Nucleation of superconductivity in a film in a stepped magnetic field

The linearized Ginzburg–Landau operator H = −∂²/∂x² + (−i∂/∂y − A(x))² + V(x) acts in the continuum strip, with ∂ψ/∂x = ½ψ at x = 0 and ∂ψ/∂x = 0 at x = 3. The field B = A′ is 0 for 0 < x < 2 and 1 for 2 < x < 3, and A(0) = 0. V is −0.5 for 0 < x < 2, and otherwise 0. Enclose E, the bottom of the spectrum.

Bounds are rounded outwards (lower ones down, upper ones up), and the least values of G and the parabolas' minima are rounded down. Gaps come from the printed numbers.

Here A = 0 and x − 2 in turn. For ψ = e^(iky)f(x), the potential for f is (A − k)² + V, with lowest level E(k).

From above, take f = 27 + 12x − 4x² on 0 < x < 3.
x | ∫f² | ∫f′² | ∫Af² | ∫A²f²
0 to 2 | 11402/5 | 224/3 | 0 | 0
2 to 3 | 5041/5 | 208/3 | 13867/30 | 30781/105
The best k is ⟨A⟩ ≈ 0.1406, with energy 0.0438 + 0.0891 − 0.0198 − 0.2359 (the last from V and the boundary), so E ≤ −0.122.

At k = 0.1, for any continuous F, expanding ∫(f′ + Ff)² ≥ 0 bounds E(k) by the least of G = F′ − F² + (A − 0.1)² + V.
x | F | G | least
0 to 0.25 | −0.5 + 0.56x | −0.18 + 0.56x − 0.3136x² | −0.180
0.25 to 0.5 | −0.47 + 0.44x | −0.2709 + 0.4136x − 0.1936x² | −0.180
0.5 to 0.75 | −0.43 + 0.36x | −0.3149 + 0.3096x − 0.1296x² | −0.193
0.75 to 1 | −0.4 + 0.32x | −0.33 + 0.256x − 0.1024x² | −0.196
1 to 1.25 | −0.4 + 0.32x | −0.33 + 0.256x − 0.1024x² | −0.177
1.25 to 1.5 | −0.4 + 0.32x | −0.33 + 0.256x − 0.1024x² | −0.177
1.5 to 1.75 | −0.4 + 0.32x | −0.33 + 0.256x − 0.1024x² | −0.196
1.75 to 2 | −0.47 + 0.36x | −0.3509 + 0.3384x − 0.1296x² | −0.193
2 to 2.25 | 0.49 − 0.12x | 4.0499 − 4.0824x + 0.9856x² | −0.178
2.25 to 2.5 | 0.58 − 0.16x | 3.9136 − 4.0144x + 0.9744x² | −0.186
2.5 to 2.75 | 0.98 − 0.32x | 3.1296 − 3.5728x + 0.8976x² | −0.193
2.75 to 3 | 1.75 − 0.6x | 0.7475 − 2.1x + 0.64x² | −0.188
The boundary terms have the right sign, as F(0) = −0.5 ≥ −0.5 and F(3) = −0.05 ≤ 0, so E(0.1) ≥ −0.196, against an uncertified estimate of −0.136.

A ranges from 0 to 1, and beyond those k the potential only rises. In between, E(k) − k² is a minimum of functions linear in k, so it's concave and lies above its chords. Fine step potentials bound E(k) at each node:
k | E(k) ≥ | parabola below E back to the last node (rounded) | its minimum
0 | −0.125 | – | –
0.2 | −0.131 | k² − 0.2300k − 0.1250 | −0.139 at 0.12
1 | 0.518 | k² − 0.3888k − 0.0933 | −0.131 at 0.2
The weakest stretch, 0 to 0.2, gives E ≥ −0.139.

Finite elements at k = 0.117 give E ≤ −0.136760. Adding nodes where the bound is weakest, with each E(k) bounded to five places:
nodes | weakest k | lower | gap/max abs(B) | seconds
2 | 0.18 | −0.157 | 0.020 | 0.07
4 | 0.11 | −0.136852 | 9.2e-5 | 0.1
5 | 0.12 | −0.136783 | 2.3e-5 | 0.1
With 5 nodes, the parabolas stay above the unrounded upper bound outside [0.1, 0.2], so any minimizing k lies there.

At k = 0.117, ⟨x⟩ ≈ 1.40, ⟨(A − k)²⟩ ≈ 0.0615 and E″ ≈ 1.8, and the regions hold 0.7445 and 0.2555 of the state (uncertified).